Relaxation rate of a birth–death process with mate-limited reproduction

A count n = 0, 1, 2, … rises by one at rate b(n) = 20/(n² + 1) + n²/(n + 4) (cooperatively repressed production + mate-limited reproduction) and falls by one at rate d(n) = 2n (decay). Bound the generator's gap Δ, with no cut-off on n.

Bounds are rounded outwards (lower ones down, upper ones up), and the constant B in Hardy's inequality is rounded up. Percentages come from the printed bounds.

For any observable f, the differences f(n+1) − f(n) decay under a tridiagonal matrix whose row n is −d(n), a(n) = b(n) + d(n+1), −b(n+1). Constants drop out, so its lowest level is Δ. A positive trial vector with successive ratios v(n) gives Chen's Barta-type bound Δ ≥ inf κ(n), κ = a(n) − d(n)/v(n−1) − b(n+1)v(n).
With v = 1, κ = (n⁶ + 11n⁵ + 57n⁴ + 141n³ + 508n² + 1070n + 472)/[(n + 5)(n + 4)(n² + 1)(n² + 2n + 2)], and runs 11.8, 113/15, 71/21, 2.11, 1.63, 1.41, …. Its infimum is the limit n → ∞, so Δ ≥ 1.
With v = 3/2, κ = (n⁷ + 26n⁶ + 158n⁵ + 432n⁴ + 479n³ + 1894n² + 5962n + 1608)/[6(n + 5)(n + 4)(n² + 1)(n² + 2n + 2)], and runs 6.7, 88/15, 43/14, 300/119, 2.523, 2.670, …. Its least value is at n = 3, so Δ ≥ 300/119.

From π(n+1)/π(n) = b(n)/d(n+1), the equilibrium π runs 0.015, 0.147, 0.374, 0.291, 0.120, 0.038, 0.011, 0.0033, …, with median 2. Hardy's inequality gives Δ ≥ 1/(4B), where B is the largest product of a tail's probability and the resistance Σ1/(πb) between it and the median. From the unrounded π, the largest on each side are 0.161 × 0.668 for n ≤ 1 and 0.173 × 1.62 for n ≥ 4. So Δ ≥ 1/(4 × 0.281) ≥ 0.889.

To force κ ≥ x, take p(n) = b(n+1)v(n) from the pivots p(n) = a(n) − x − b(n)d(n)/p(n−1). Long values of b, d and a are shown to five digits, but used unrounded:
n | b | d | a | p at x = 2.96, rounded down | at 2.97, up
0 | 20 | 0 | 22 | 19.04 | 19.03
1 | 10.2 | 2 | 14.2 | 10.16 | 10.16
2 | 14/3 | 4 | 32/3 | 5.869 | 5.86
3 | 23/7 | 6 | 79/7 | 4.966 | 4.952
4 | 54/17 | 8 | 224/17 | 5.099 | 5.075
5 | 415/117 | 10 | 1819/117 | 5.63 | 5.588
6 | 766/185 | 12 | 3356/185 | 6.355 | 6.279
7 | 267/55 | 14 | 1147/55 | 7.2 | 7.061
8 | 220/39 | 16 | 922/39 | 8.145 | 7.889
9 | 3451/533 | 18 | 26.475 | 9.206 | 8.732
10 | 5190/707 | 20 | 29.341 | – | 9.558
11 | 7531/915 | 22 | 32.231 | – | 10.32
12 | 265/29 | 24 | 1019/29 | – | 10.92
13 | 171/17 | 26 | 647/17 | – | 11.14
14 | 10.990 | 28 | 40.990 | – | 10.4
15 | 11.931 | 30 | 43.931 | – | 6.546
16 | 12.878 | 32 | 46.878 | – | −19.04
As p(9) ≥ (5/4)b(10), continue with v = 5/4. Then κ(10 + j) − 2.96 ≥ (15j⁷ + 1094j⁶ + 33024j⁵ + 529974j⁴ + 4796111j³ + 23556820j² + 52485382j + 23967980)/[100(j + 15)(j + 14)(j² + 20j + 101)(j² + 22j + 122)] ≥ 0, so Δ ≥ 2.96. The pivot −19.04 shows that a finite block has a level at or below 2.97, so Δ ≤ 2.97.

The same two tests, with x optimized:
pivots kept | tail v | Δ ≥ | Δ ≤ | width over the best upper bound | seconds
3 | 3/2 | 2.52 | 7.29 | 161% | 0.2
7 | 11/8 | 2.916 | 3.33 | 14% | 0.2
10 | 5/4 | 2.9612 | 3.037 | 2.6% | 0.2
13 | 6/5 | 2.9667 | 2.981 | 0.48% | 0.2
16 | 8/7 | 2.96789 | 2.9703 | 0.081% | 0.2
20 | 10/9 | 2.96797 | 2.96817 | 0.0067% | 0.2
23 | 11/10 | 2.96797 | 2.96801 | 0.0013% | 0.2

So 2.96797 ≤ Δ ≤ 2.96801, a width of 0.0013% of the upper bound. Hardy reaches 30% of that bound, and v = 3/2 reaches 85%. The test function n has ⟨b⟩/Var n ≈ 5.08/1.35, about 1.27 times that bound (uncertified).